Delsarte–Yudin bounds for 82 axes on ℝP⁵ with the frame potential (1 − r²)^(9/2)

N = 82 undirected axes in ℝ⁶ act as classical particles. Two at an angle θ have the distance r = sin θ. The energy E sums (1 − r²)^(9/2) over all 3321 pairs, and E₀ is its minimum. Particles may coincide.

Bounds are rounded outwards (lower ones down, upper ones up). Gaps and the slack on the trial come from the printed bounds.

With t = cos²θ, a pair has f(t) = t^(9/2). The zonal polynomials of ℝP⁵ are P₁ = (6t − 1)/5, P₂ = (80t² − 48t + 3)/35, P₃ = (112t³ − 120t² + 30t − 1)/21, P₄ = (2304t⁴ − 3584t³ + 1680t² − 240t + 5)/165, P₅ = (5632t⁵ − 11520t⁴ + 8064t³ − 2240t² + 210t − 3)/143, … By the addition theorem, each structure factor S_k = 1 + (1/41) Σ_pairs P_k(t) is a sum of squares. For h = Σ c_k P_k,
E = 3362 c₀ − 41 h(1) + Σ_pairs (f − h) + 41 Σ_(k≥1) c_k S_k,
so E₀ ≥ 3362 c₀ − 41 h(1) if h ≤ f and c₁, c₂, … ≥ 0. Numerically f = 0.0145 + 0.174 P₁ + 0.375 P₂ + 0.316 P₃ + 0.111 P₄ + 0.0100 P₅ − 0.000745 P₆ + 0.000141 P₇ − (3.91×10⁻⁵) P₈ + … The negative P₆ term rules out h = f.

Linear programs find h, and interval arithmetic proves h ≤ f. The dual optimum (uncertified) gives a particle w partners at each contact point t, and its first negative S_k shows the least degree worth trying next.
degree | t (w) with w ≥ 0.01 | f(t) | lower bound | next S_k ≤ −0.002 (k ≤ 14) | seconds
1 | 0.156 (81) | 0.0002 | 0.7 | S₂ = −4.9 | 0.04
2 | 0 (42.1), 0.326 (38.9) | 0, 0.006 | 10.23 | S₃ = −1.2 | 0.08
3 | 0.041 (54), 0.387 (27) | 6×10⁻⁷, 0.014 | 15.35 | S₆ = −0.51 | 0.05
6 | 0 (15.6), 0.065 (39.6), 0.392 (25.8) | 0, 5×10⁻⁶, 0.015 | 15.621 | – | 0.1

The best of 268 descents has, numerically, 82 inequivalent sites, with t from 9×10⁻⁸ to 0.528. Its S_k start 0.00026, 0.0014, 0.012, 1.8, 1.1, 0.65, 0.97, 1.2. Its verified energy gives 15.621 ≤ E₀ ≤ 16.538. Relative to the upper bound, the gap is 96% at degree 1, 38% at 2, 7.2% at 3 and 5.5% at 6.

A short certificate is exactly
h = 0.011 + 0.1255 P₁ + 0.2367 P₂ + 0.1347 P₃ + 0.0139 P₆,
with h ≤ f proved on 13 subintervals. It has h(1) = 0.5218 against f(1) = 1, so E₀ ≥ 15.588. Its slack on the trial is 0.950. From unrounded values, the S_k supply 47.5% of that, including S₃ (7.0%) and S₆ (38.9%). The table shares out the rest, assigning the trial's pairs to the nearest local minimum of f − h.
t | P₁, P₂, P₃, P₆ | f | h | pairs | share of slack
0 | −0.2, 0.086, −0.048, 0.015 | 0 | −0.00001 | 1172 | 2.7%
0.066 | −0.121, 0.005, 0.023, −0.015 | 5×10⁻⁶ | −4×10⁻⁶ | 1118 | 12.2%
0.392 | 0.27, −0.101, −0.044, −0.025 | 0.01478 | 0.01477 | 1031 | 37.6%

The same h gives E₀ ≥ 0.0055N² − 0.2609N for every N.
N | lower | upper
80 | 14.328 | 15.215
81 | 14.952 | 15.863
82 | 15.588 | 16.538
83 | 16.234 | 17.221
84 | 16.89 | 17.92